# A lower bound from separate bonds, with squares for the couplings between them: 6 electrons in 6 orbitals of acrolein with the three bonds at C3 each 8° out of plane

Acrolein (C₃H₄O, SMILES C=CC=O, with its heavy atoms numbered from the left), with the three bonds at C3 each 8° out of plane. Bond lengths in Å: C1–C2 1.33; C2–C3 1.46; C3–O 1.20. We keep 6 electrons in 6 atom-centred combinations of RHF/6-31G orbitals, and freeze the other 24. They are 1 = sp(C2→C3), 2 = sp(C3→C2), 3 = p(C3), 4 = p(O), 5 = p(C1), 6 = p(C2). Only the Coulomb integrals (pp|qq) and the larger exchange integrals (pq|pq) are kept, and the mean field of the others is included in h. Off-diagonal elements of h that are smaller than 20 millihartree are dropped.

H = Σ h_pq E_pq + ½ Σ (pq|rs) (E_pq E_rs − δ_qr E_ps), where E_pq = a†_p↑ a_q↑ + a†_p↓ a_q↓. It is defined by these rounded integrals, in units of 5 millihartree, with h_pq = h_qp and (pq|rs) = (qp|rs) = (rs|pq). Any others are zero.
h11 = −496, h22 = −503, h33 = −456, h44 = −409, h55 = −318, h66 = −438, h12 = −99, h13 = 6, h23 = −5, h24 = 4, h34 = −34, h36 = −25, h56 = −30
(11|11) = 162, (11|22) = 103, (11|33) = 77, (11|44) = 51, (11|55) = 63, (11|66) = 123, (22|22) = 166, (22|33) = 127, (22|44) = 71, (22|55) = 46, (22|66) = 77, (33|33) = 130, (33|44) = 74, (33|55) = 41, (33|66) = 62, (44|44) = 164, (44|55) = 29, (44|66) = 43, (55|55) = 122, (55|66) = 66, (66|66) = 126
(16|16) = 14, (23|23) = 14

Proved bounds are rounded outwards, the gaps between them come from the printed numbers, and a number after “at most” is rounded up. Means, estimates and other approximate numbers below are rounded one at a time, so a list of them can miss its exact total in the last digit, and one that shows as zero may just be small. The bounds and gains that are used to compare choices come from unrounded coefficients, so a proof with rounded ones can differ from them. Choices that are combined are tuned again together, so their gains do not simply add.

The aim is to bound the lowest energy E of 6 electrons from below, while solving nothing larger than two orbitals. Write E12 for E_pq with p = 1 and q = 2, n1 = E11, T12 = E12 + E21, d1 = n1 (n1 − 1)/2 for double occupation, and |X|² = X†X.

An exchange integral K = (pq|pq) contributes −½ K n_p n_q − 2K S_p·S_q + K P_pq to H, where S_p is the spin in orbital p and P_pq = (E_pq² + E_qp²)/2 moves a pair. Between fragments, count its first term as part of the Coulomb repulsion.

## Choosing the fragments

Keep together pairs of orbitals that form bonds in the Hartree–Fock state, and give each fragment the number of electrons that it has there, rounded:
A: orbitals 1 and 2, joined by h12 = −99, with two electrons
B: orbitals 3 and 4, joined by h34 = −34, with two electrons
C: orbitals 5 and 6, joined by h56 = −30, with two electrons
Solving each bond in the mean field of the rest gives occupations near m = (1, 1, 0.8, 1.2, 1, 1). The potential that these put on each orbital from the other fragments is (301.8, 304.2, 300, 194, 176.6, 294.2). Measure each fragment's excess of electrons Q, and each bond's dipole D, from them:
QA = n1 + n2 − 2, QB = n3 + n4 − 2, QC = n5 + n6 − 2
DA = (n1 − n2)/2, DB = (n3 − n4)/2 + 0.2, DC = (n5 − n6)/2

Then, with the mean field's double counting as the constant,
H = −774.8 + HA + HB + HC + W + 6 T13 − 5 T23 + 4 T24 − 25 T36 − 28 S1·S6 + 14 P16 − 28 S2·S3 + 14 P23
HA = −194.2 n1 − 198.8 n2 + 162 d1 + 166 d2 + 103 n1 n2 − 99 T12
HB = −156 n3 − 215 n4 + 130 d3 + 164 d4 + 74 n3 n4 − 34 T34
HC = −141.4 n5 − 143.8 n6 + 122 d5 + 126 d6 + 66 n5 n6 − 30 T56
W = 79.75 QA QB + 75.5 QA QC + 37.5 QA DB − 42 QA DC + 43.75 QB QC − 31.5 QB DA − 17.5 QB DC + 28 QC DA + 15.5 QC DB − 23 DA DB − 22 DA DC − 7 DB DC

## A trial state

Each bond's lowest singlet comes from a 3 × 3 matrix. With the electrons created in the order of their orbitals, up before down, the fragments' states are close to
φA = 42|20⟩ + 50|↑↓⟩ − 50|↓↑⟩ + 43|02⟩, with ⟨HA⟩ ≈ −459.84 and ⟨DA²⟩ ≈ 0.42
φB = 21|20⟩ + 50|↑↓⟩ − 50|↓↑⟩ + 45|02⟩, with ⟨HB⟩ ≈ −341.91 and ⟨DB²⟩ ≈ 0.29
φC = 31|20⟩ + 50|↑↓⟩ − 50|↓↑⟩ + 32|02⟩, with ⟨HC⟩ ≈ −256.84 and ⟨DC²⟩ ≈ 0.28
From the unrounded means, their product Φ has an energy of about −1833.39. Mixing in a little of what the couplings do to it, in amounts that are tuned numerically with the whole of H, gives
ψ = (1 + 0.06 DA DB + 0.06 DA DC + 0.06 DB DC − 0.02 E13 + 0.03 E23 + 0.05 E35 + 0.18 E36 − 0.06 E46 − 0.05 E53 + 0.01 E54 + 0.13 E63 + 0.03 E64) Φ
and summing exactly over its determinants shows that E ≤ −1840.04.

## A first bound

Each T lies between −2 and 2, so the hops between fragments contribute at least −80. Each P_pq − 2 S_p·S_q is at least −1, as its two parts act on different occupations, so the exchange contributes at least −28. W has only cross terms, and since 2xy ≥ −x² − y², it becomes a sum of squares once enough of each Q² and D² is added. What is added is subtracted from that fragment's Hamiltonian. The amounts are tuned numerically. A Q² costs nothing so long as the fragment still prefers its own number of electrons, but a D² costs its mean value, so the tuning keeps those small.

Completing squares exactly, with the last Q eliminated, confirms that
W + 57.2 QA² + 57.3 QB² + 56.3 QC² + 37.6 DA² + 23.4 DB² + 22.8 DC² ≥ 0.
Subtract from each fragment's Hamiltonian all the terms that were added for it to complete squares, and also μQ, with μ = −18, which changes nothing as the Q add up to zero. Its lowest levels with each number of electrons, rounded down, are then these.

| fragment | 0 | 1 | 2 | 3 | 4 |
| --- | --- | --- | --- | --- | --- |
| A | −264.80 | −380.13 | −476.67 | −367.11 | −238.80 |
| B | −266.14 | −309.69 | −349.17 | −342.48 | −346.14 |
| C | −261.20 | −252.63 | −264.13 | −245.82 | −247.60 |

Adding the lowest of each gives E ≥ −774.8 − 80 − 28 − 476.67 − 349.17 − 264.13 = −1972.77.

The lower bound is at most 132.73 below the upper bound. Evaluating each nonnegative part in ψ shows where that slack lies.

| part | slack |
| --- | --- |
| the bound on the hops | 68.31 |
| the bound on the exchange | 28.00 |
| the quadratic form | 31.90 |
| fragment A, above its lowest level | 1.33 |
| fragment B, above its lowest level | 1.53 |
| fragment C, above its lowest level | 1.66 |

## What to improve

The couplings lower the energy from Φ to ψ by only about 6.65, as they act at second order, while this bound pays for them at first order. The cure is to use squares whose large part gives zero on Φ.

For the hops, it may help to use each bond's bonding and antibonding orbitals, which are nearly full and nearly empty unless the bond is stretched. Name them after the bond, with a star for antibonding. Before normalizing, simple ones are
A = (1, 1) and A* = (1, −1) on orbitals 1 and 2, with ⟨nA*⟩ ≈ 0.01 in φA
B = (3, 4) and B* = (4, −3) on orbitals 3 and 4, with ⟨nB*⟩ ≈ 0.09 in φB
C = (1, 1) and C* = (1, −1) on orbitals 5 and 6, with ⟨nC*⟩ ≈ 0.10 in φC
Between the normalized orbitals, the hops are
(19/√50) T(A, B) − (8/√50) T(A, B*) + (17/√50) T(A*, B) + (56/√50) T(A*, B*) − (75/√50) T(B, C) + (75/√50) T(B, C*) − (100/√50) T(B*, C) + (100/√50) T(B*, C*)

With the best coefficients, better squares would gain this much (computed, not proved).

| better squares for | gain |
| --- | --- |
| the hops as they stand | 32.30 |
| the hops in terms of bonding and antibonding orbitals | 33.60 |
| the exchange | 22.51 |
| the dipoles | 29.03 |

Combined with the exchange and the dipoles, the two ways of treating the hops would gain about 89.27 and 91.30 in all, when tuned together. Treat the hops in terms of bonding and antibonding orbitals, the exchange and the dipoles.

Besides rounding, two things can make a proof fall short: its tuning leaves safety margins, and it doesn't split a coupling between two fragments if either unrounded part would be under a fifth of it.

## Squares for the hops that Pauli's principle blocks

A hop τ T between two nearly full orbitals p and q can hardly act. Summing over spin, |α a_p† − τ a_q†|²/α = τ T_pq + α (2 − n_p) + (τ²/α)(2 − n_q), in which both new terms nearly vanish on Φ. Between two nearly empty orbitals, use |α a_p + τ a_q|²/α in the same way. With α tuned, and rounding up,
(19/√50) T(A, B) + 6.9(2 − nA) + 1.05(2 − nB) ≥ 0
(56/√50) T(A*, B*) + 22 nA* + 2.86 nB* ≥ 0
−(75/√50) T(B, C) + 12.5(2 − nB) + 9(2 − nC) ≥ 0
(100/√50) T(B*, C*) + 12.5 nB* + 16 nC* ≥ 0

## Squares for the charge transfer

Let [Q > 0] and [Q < 0] project on too many and too few electrons in the fragment of orbital p. Removing an electron from p either starts from Q > 0 or ends at Q < 0, so, summing over spin,
|α a_p [Q > 0] + τ a_q|²/α + |α′ a_p† [Q < 0] − τ a_q†|²/α′ = τ T_pq + α n_p [Q > 0] + (τ²/α) n_q + α′ (2 − n_p) [Q < 0] + (τ²/α′)(2 − n_q).
The terms with α and α′ act only on ionized fragments, whose levels have room to come down. A hop's coefficient can be split into a part τ for each of its ends, to use the room in both fragments. With tuned values, and rounding up,
−(8/√50) T(A, B*) + 4.2 nA [QA > 0] + 0.31 nB* + 8.1(2 − nA) [QA < 0] + 0.16(2 − nB*) ≥ 0
(17/√50) T(A*, B) + 11 nA* [QA > 0] + 0.53 nB + 9.9(2 − nA*) [QA < 0] + 0.59(2 − nB) ≥ 0
(33/√50) T(B, C*) + 4.26 nB [QB > 0] + 5.12 nC* + 13(2 − nB) [QB < 0] + 1.68(2 − nC*) ≥ 0
(42/√50) T(B, C*) + 17 nC* [QC > 0] + 2.08 nB + 5.14(2 − nC*) [QC < 0] + 6.87(2 − nB) ≥ 0
−(54/√50) T(B*, C) + 14.9 nB* [QB > 0] + 3.92 nC + 11.3(2 − nB*) [QB < 0] + 5.17(2 − nC) ≥ 0
−(46/√50) T(B*, C) + 9.34 nC [QC > 0] + 4.54 nB* + 13(2 − nC) [QC < 0] + 3.26(2 − nB*) ≥ 0

## Squares for the exchange

The spin S_p of one orbital in a bond turns the bond's singlet into its triplet. So does the anti-Hermitian spin current S_pq − S_qp, where S_pq = ½ a_p† σ a_q with σ the Pauli matrices. A combination Y of the two annihilates the singlet if, apart from its sign, the current's coefficient is the covalent amplitude divided by the sum of the ionic ones. Rounding that gives
Y1 = S1 − 0.59(S12 − S21)
Y2 = S2 + 0.59(S12 − S21)

For a spin S_r in another fragment, summing over components, |α Y_p + ½ τ S_r|²/α = τ S_p·S_r + α |Y_p|² + (τ²/4α) S_r², and α can grow until an excited level of p's fragment comes down to its ground state. With tuned values, and rounding up,
−28 S1·S6 + 44.4|Y1|² + 4.42 S6² ≥ 0
−28 S2·S3 + 42.2|Y2|² + 4.65 S3² ≥ 0

Removing a pair from orbital p, with b_p = a_p↓ a_p↑, either starts from Q > 0 in its fragment or ends at Q < −1. With brackets for the projectors on these, and e_p = 1 − n_p + d_p for an empty orbital, the squares |α b_p [Q > 0] + τ b_q|²/α + |α′ b_p† [Q < −1] + τ b_q†|²/α′ give, after rounding up,
14 P16 + 39.9 d1 [QA > 0] + 4.92 d6 + 35.5 e1 [QA < −1] + 5.53 e6 ≥ 0
14 P23 + 39 d2 [QA > 0] + 5.03 d3 + 54.8 e2 [QA < −1] + 3.58 e3 ≥ 0

## Squares for the dispersion

Give half of each product of two dipoles to each of its bonds. The terms of W with a dipole are then Σ D V, where the fields are
VA = −31.5 QB + 28 QC − 11.5 DB − 11 DC
VB = 37.5 QA + 15.5 QC − 11.5 DA − 3.5 DC
VC = −42 QA − 17.5 QB − 11 DA − 3.5 DB
D doesn't vanish on a bond's state φ, but the anti-Hermitian current E_pq − E_qp excites φ in nearly the same way. So R = D + y (E_pq − E_qp) nearly annihilates it, when y minimizes the length of Rφ:
RA = DA − 0.42(E12 − E21), with ⟨|RA|²⟩ ≈ 0.000 in φA
RB = DB − 0.31(E34 − E43), with ⟨|RB|²⟩ ≈ 0.010 in φB
RC = DC − 0.31(E56 − E65), with ⟨|RC|²⟩ ≈ 0.000 in φC
The current drops out of the cross term of the square w |R + V/2w|² = w |R|² + D V + V²/4w, because it commutes with V. That replaces D V by −V²/4w, a polarization energy, and subtracts w |R|² from the bond's Hamiltonian. So w can grow until that brings one of the bond's other levels down to φ. Tuning all the coefficients together gives w = 102 for A, w = 29.4 for B and w = 35.1 for C. What is left of W is its terms with two Q, which we call W′.

## The improved bound

Completing squares exactly, with the last Q eliminated, confirms that
W′ − VA²/408 − VB²/117.6 − VC²/140.4 + 66.9 QA² + 33.7 QB² + 28.7 QC² + 5.1 DA² + 4.4 DB² + 5 DC² ≥ 0.
Subtract from each fragment's Hamiltonian all the terms that were added for it to complete squares, and also μQ, with μ = −25, which changes nothing as the Q add up to zero. Its lowest levels with each number of electrons, rounded down, are then these.

| fragment | 0 | 1 | 2 | 3 | 4 |
| --- | --- | --- | --- | --- | --- |
| A | −457.70 | −441.14 | −462.55 | −460.63 | −416.90 |
| B | −287.20 | −363.90 | −365.75 | −365.51 | −327.15 |
| C | −238.31 | −277.99 | −279.20 | −278.46 | −230.88 |

Adding the lowest of each gives E ≥ −774.8 − 462.55 − 365.75 − 279.2 = −1882.3.

The lower bound is at most 42.26 below the upper bound. Evaluating each nonnegative part in ψ shows where that slack lies.

| part | slack |
| --- | --- |
| the squares for T(A, B) | 0.20 |
| the squares for T(A, B*) | 0.35 |
| the squares for T(A*, B) | 0.89 |
| the squares for T(A*, B*) | 0.65 |
| the squares for T(B, C) | 2.47 |
| the squares for T(B, C*) | 6.35 |
| the squares for T(B*, C) | 8.99 |
| the squares for T(B*, C*) | 2.78 |
| the squares for S1·S6 | 2.31 |
| the squares for P16 | 1.61 |
| the squares for S2·S3 | 2.29 |
| the squares for P23 | 1.36 |
| the square with RA | 0.60 |
| the square with RB | 0.69 |
| the square with RC | 0.34 |
| the quadratic form | 3.97 |
| fragment A, above its lowest level | 0.20 |
| fragment B, above its lowest level | 3.32 |
| fragment C, above its lowest level | 2.88 |
| rounding of the total and of the rows above | 0.01 |

## Result

So −1882.30 ≤ E ≤ −1840.04 is proved for this Hamiltonian. The window is 42.26 wide (about 211 millihartree). Diagonalizing in floating point gives E ≈ −1841.91, which isn't part of the proof.

# The same method for 6 electrons in 6 orbitals of acrolein with the three bonds at C3 each 32° out of plane

Acrolein (C₃H₄O, SMILES C=CC=O, with its heavy atoms numbered from the left), with the three bonds at C3 each 32° out of plane. Bond lengths in Å: C1–C2 1.33; C2–C3 1.46; C3–O 1.20. We keep 6 electrons in 6 atom-centred combinations of RHF/6-31G orbitals, and freeze the other 24. They are 1 = sp(C2→C3), 2 = sp(C3→C2), 3 = sp(C3), 4 = p(O), 5 = p(C1), 6 = p(C2). Only the Coulomb integrals (pp|qq) and the larger exchange integrals (pq|pq) are kept, and the mean field of the others is included in h. Off-diagonal elements of h that are smaller than 20 millihartree are dropped.

H = Σ h_pq E_pq + ½ Σ (pq|rs) (E_pq E_rs − δ_qr E_ps), where E_pq = a†_p↑ a_q↑ + a†_p↓ a_q↓. It is defined by these rounded integrals, in units of 5 millihartree, with h_pq = h_qp and (pq|rs) = (qp|rs) = (rs|pq). Any others are zero.
h11 = −501, h22 = −502, h33 = −458, h44 = −416, h55 = −324, h66 = −445, h12 = −93, h13 = 18, h23 = −12, h24 = 12, h34 = −34, h36 = −20, h46 = −8, h56 = −31
(11|11) = 162, (11|22) = 100, (11|33) = 73, (11|44) = 57, (11|55) = 63, (11|66) = 124, (22|22) = 164, (22|33) = 123, (22|44) = 71, (22|55) = 46, (22|66) = 75, (33|33) = 135, (33|44) = 73, (33|55) = 39, (33|66) = 59, (44|44) = 163, (44|55) = 33, (44|66) = 52, (55|55) = 120, (55|66) = 66, (66|66) = 126
(16|16) = 13, (23|23) = 12

The aim is to bound the lowest energy E of 6 electrons from below, while solving nothing larger than two orbitals.

## Choosing the fragments

Keep together pairs of orbitals that form bonds in the Hartree–Fock state, and give each fragment the number of electrons that it has there, rounded:
A: orbitals 1 and 2, joined by h12 = −93, with two electrons
B: orbitals 3 and 4, joined by h34 = −34, with two electrons
C: orbitals 5 and 6, joined by h56 = −31, with two electrons
Solving each bond in the mean field of the rest gives occupations near m = (1, 1, 0.9, 1.1, 1, 1). The potential that these put on each orbital from the other fragments is (308.9, 304.4, 288, 213, 180.4, 302.8). Measure each fragment's excess of electrons Q, and each bond's dipole D, from them:
QA = n1 + n2 − 2, QB = n3 + n4 − 2, QC = n5 + n6 − 2
DA = (n1 − n2)/2, DB = (n3 − n4)/2 + 0.1, DC = (n5 − n6)/2

Then, with the mean field's double counting as the constant,
H = −795 + HA + HB + HC + W + 18 T13 − 12 T23 + 12 T24 − 20 T36 − 8 T46 − 26 S1·S6 + 13 P16 − 24 S2·S3 + 12 P23
HA = −192.1 n1 − 197.6 n2 + 162 d1 + 164 d2 + 100 n1 n2 − 93 T12
HB = −170 n3 − 203 n4 + 135 d3 + 163 d4 + 73 n3 n4 − 34 T34
HC = −143.6 n5 − 142.2 n6 + 120 d5 + 126 d6 + 66 n5 n6 − 31 T56
W = 79.5 QA QB + 75.375 QA QC + 31 QA DB − 41.75 QA DC + 45.75 QB QC − 29 QB DA − 19.5 QB DC + 29.75 QC DA + 6.5 QC DB − 30 DA DB − 25.5 DA DC − DB DC

## A trial state

Each bond's lowest singlet comes from a 3 × 3 matrix. With the electrons created in the order of their orbitals, up before down, the fragments' states are close to
φA = 42|20⟩ + 50|↑↓⟩ − 50|↓↑⟩ + 43|02⟩, with ⟨HA⟩ ≈ −446.88 and ⟨DA²⟩ ≈ 0.42
φB = 25|20⟩ + 50|↑↓⟩ − 50|↓↑⟩ + 35|02⟩, with ⟨HB⟩ ≈ −340.70 and ⟨DB²⟩ ≈ 0.26
φC = 33|20⟩ + 50|↑↓⟩ − 50|↓↑⟩ + 31|02⟩, with ⟨HC⟩ ≈ −259.59 and ⟨DC²⟩ ≈ 0.29
From the unrounded means, their product Φ has an energy of about −1842.16. Mixing in a little of what the couplings do to it, in amounts that are tuned numerically with the whole of H, gives
ψ = (1 + 0.09 DA DB + 0.07 DA DC − 0.07 E13 + 0.02 E14 + 0.07 E23 − 0.02 E24 − 0.03 E31 + 0.04 E35 + 0.11 E36 − 0.05 E42 − 0.04 E53 + 0.12 E63 + 0.06 E64) Φ
and summing exactly over its determinants shows that E ≤ −1847.73.

## A first bound

Each T lies between −2 and 2, so the hops between fragments contribute at least −140. Each P_pq − 2 S_p·S_q is at least −1, as its two parts act on different occupations, so the exchange contributes at least −25.

Completing squares exactly, with the last Q eliminated, confirms that
W + 73.3 QA² + 54.6 QB² + 58.3 QC² + 40.8 DA² + 21.4 DB² + 22.3 DC² ≥ 0.
Subtract from each fragment's Hamiltonian all the terms that were added for it to complete squares, and also μQ, with μ = −15, which changes nothing as the Q add up to zero. Its lowest levels with each number of electrons, rounded down, are then these.

| fragment | 0 | 1 | 2 | 3 | 4 |
| --- | --- | --- | --- | --- | --- |
| A | −323.20 | −386.40 | −464.98 | −383.07 | −316.60 |
| B | −248.62 | −298.58 | −346.87 | −343.67 | −344.62 |
| C | −263.20 | −252.79 | −266.92 | −253.80 | −264.80 |

Adding the lowest of each gives E ≥ −795 − 140 − 25 − 464.98 − 346.87 − 266.92 = −2038.77.

The lower bound is at most 191.04 below the upper bound.

| part | slack |
| --- | --- |
| the bound on the hops | 130.59 |
| the bound on the exchange | 25.00 |
| the quadratic form | 30.45 |
| fragment A, above its lowest level | 1.68 |
| fragment B, above its lowest level | 1.96 |
| fragment C, above its lowest level | 1.35 |
| rounding of the total and of the rows above | 0.01 |

## What to improve

The couplings lower the energy from Φ to ψ by only about 5.57, as they act at second order, while this bound pays for them at first order.

For the hops, it may help to use each bond's bonding and antibonding orbitals, which are nearly full and nearly empty unless the bond is stretched. Before normalizing, simple ones are
A = (1, 1) and A* = (1, −1) on orbitals 1 and 2, with ⟨nA*⟩ ≈ 0.01 in φA
B = (1, 1) and B* = (1, −1) on orbitals 3 and 4, with ⟨nB*⟩ ≈ 0.12 in φB
C = (1, 1) and C* = (1, −1) on orbitals 5 and 6, with ⟨nC*⟩ ≈ 0.09 in φC
Between the normalized orbitals, the hops are
9 T(A, B) − 3 T(A, B*) + 9 T(A*, B) + 21 T(A*, B*) − 14 T(B, C) + 14 T(B, C*) − 6 T(B*, C) + 6 T(B*, C*)

With the best coefficients, better squares would gain this much (computed, not proved).

| better squares for | gain |
| --- | --- |
| the hops as they stand | 38.26 |
| the hops in terms of bonding and antibonding orbitals | 99.74 |
| the exchange | 20.17 |
| the dipoles | 29.34 |

Combined with the exchange and the dipoles, the two ways of treating the hops would gain about 84.21 and 139.92 in all, when tuned together. Treat the hops in terms of bonding and antibonding orbitals, the exchange and the dipoles.

## Squares for the hops that Pauli's principle blocks

With α tuned, and rounding up,
9 T(A, B) + 15(2 − nA) + 5.4(2 − nB) ≥ 0
21 T(A*, B*) + 34.1 nA* + 12.94 nB* ≥ 0
−14 T(B, C) + 13.91(2 − nB) + 14.1(2 − nC) ≥ 0
6 T(B*, C*) + 4.53 nB* + 7.95 nC* ≥ 0

## Squares for the charge transfer

With tuned values, and rounding up,
−3 T(A, B*) + 4.9 nA [QA > 0] + 1.84 nB* + 10(2 − nA) [QA < 0] + 0.9(2 − nB*) ≥ 0
9 T(A*, B) + 22.5 nA* [QA > 0] + 3.6 nB + 17.4(2 − nA*) [QA < 0] + 4.66(2 − nB) ≥ 0
8 T(B, C*) + 7.36 nB [QB > 0] + 8.7 nC* + 21(2 − nB) [QB < 0] + 3.05(2 − nC*) ≥ 0
6 T(B, C*) + 17 nC* [QC > 0] + 2.12 nB + 6.18(2 − nC*) [QC < 0] + 5.83(2 − nB) ≥ 0
−2.5 T(B*, C) + 5.6 nB* [QB > 0] + 1.12 nC + 4.5(2 − nB*) [QB < 0] + 1.39(2 − nC) ≥ 0
−3.5 T(B*, C) + 7.3 nC [QC > 0] + 1.68 nB* + 7.2(2 − nC) [QC < 0] + 1.71(2 − nB*) ≥ 0

## Squares for the exchange

The spin S_p of one orbital in a bond turns the bond's singlet into its triplet. So does the anti-Hermitian spin current S_pq − S_qp, where S_pq = ½ a_p† σ a_q with σ the Pauli matrices. A combination Y of the two annihilates the singlet if, apart from its sign, the current's coefficient is the covalent amplitude divided by the sum of the ionic ones. Rounding that gives
Y1 = S1 − 0.59(S12 − S21)
Y2 = S2 + 0.59(S12 − S21)

With tuned values, and rounding up,
−26 S1·S6 + 26.1|Y1|² + 6.48 S6² ≥ 0
−24 S2·S3 + 29.6|Y2|² + 4.87 S3² ≥ 0

Removing a pair from orbital p, with b_p = a_p↓ a_p↑, either starts from Q > 0 in its fragment or ends at Q < −1. With brackets for the projectors on these, and e_p = 1 − n_p + d_p for an empty orbital, the squares |α b_p [Q > 0] + τ b_q|²/α + |α′ b_p† [Q < −1] + τ b_q†|²/α′ give
9 P16 + 13.2 d1 [QA > 0] + 6.14 d6 + 24.8 e1 [QA < −1] + 3.27 e6 ≥ 0
4 P16 + 6.1 d6 [QC > 0] + 2.63 d1 + 32 e6 [QC < −1] + 0.5 e1 ≥ 0
12 P23 + 14.9 d2 [QA > 0] + 9.67 d3 + 30.3 e2 [QA < −1] + 4.76 e3 ≥ 0

## Squares for the dispersion

The terms of W with a dipole are then Σ D V, where the fields are
VA = −29 QB + 29.75 QC − 15 DB − 12.75 DC
VB = 31 QA + 6.5 QC − 15 DA − 0.5 DC
VC = −41.75 QA − 19.5 QB − 12.75 DA − 0.5 DB
D doesn't vanish on a bond's state φ, but the anti-Hermitian current E_pq − E_qp excites φ in nearly the same way. So R = D + y (E_pq − E_qp) nearly annihilates it, when y minimizes the length of Rφ:
RA = DA − 0.42(E12 − E21), with ⟨|RA|²⟩ ≈ 0.000 in φA
RB = DB − 0.3(E34 − E43), with ⟨|RB|²⟩ ≈ 0.002 in φB
RC = DC − 0.32(E56 − E65), with ⟨|RC|²⟩ ≈ 0.000 in φC
Tuning all the coefficients together gives w = 81.5 for A, w = 25.6 for B and w = 35.9 for C.

## The improved bound

Completing squares exactly, with the last Q eliminated, confirms that
W′ − VA²/326 − VB²/102.4 − VC²/143.6 + 64.9 QA² + 33.2 QB² + 32.1 QC² + 6.5 DA² + 5.8 DB² + 4.6 DC² ≥ 0.
Subtract from each fragment's Hamiltonian all the terms that were added for it to complete squares, and also μQ, with μ = −24, which changes nothing as the Q add up to zero. Its lowest levels with each number of electrons, rounded down, are then these.

| fragment | 0 | 1 | 2 | 3 | 4 |
| --- | --- | --- | --- | --- | --- |
| A | −448.00 | −450.42 | −451.43 | −450.15 | −418.73 |
| B | −301.70 | −372.87 | −374.38 | −373.54 | −330.13 |
| C | −275.51 | −278.65 | −279.22 | −277.21 | −238.38 |

Adding the lowest of each gives E ≥ −795 − 451.43 − 374.38 − 279.22 = −1900.03.

The lower bound is at most 52.30 below the upper bound.

| part | slack |
| --- | --- |
| the squares for T(A, B) | 0.93 |
| the squares for T(A, B*) | 1.88 |
| the squares for T(A*, B) | 5.99 |
| the squares for T(A*, B*) | 2.08 |
| the squares for T(B, C) | 2.88 |
| the squares for T(B, C*) | 7.53 |
| the squares for T(B*, C) | 4.75 |
| the squares for T(B*, C*) | 1.51 |
| the squares for S1·S6 | 3.42 |
| the squares for P16 | 2.17 |
| the squares for S2·S3 | 2.64 |
| the squares for P23 | 1.87 |
| the square with RA | 0.44 |
| the square with RB | 0.78 |
| the square with RC | 0.38 |
| the quadratic form | 4.01 |
| fragment A, above its lowest level | 0.57 |
| fragment B, above its lowest level | 5.91 |
| fragment C, above its lowest level | 2.55 |
| rounding of the total and of the rows above | 0.01 |

## Result

So −1900.03 ≤ E ≤ −1847.73 is proved for this Hamiltonian. The window is 52.30 wide (about 262 millihartree). Diagonalizing in floating point gives E ≈ −1849.13, which isn't part of the proof.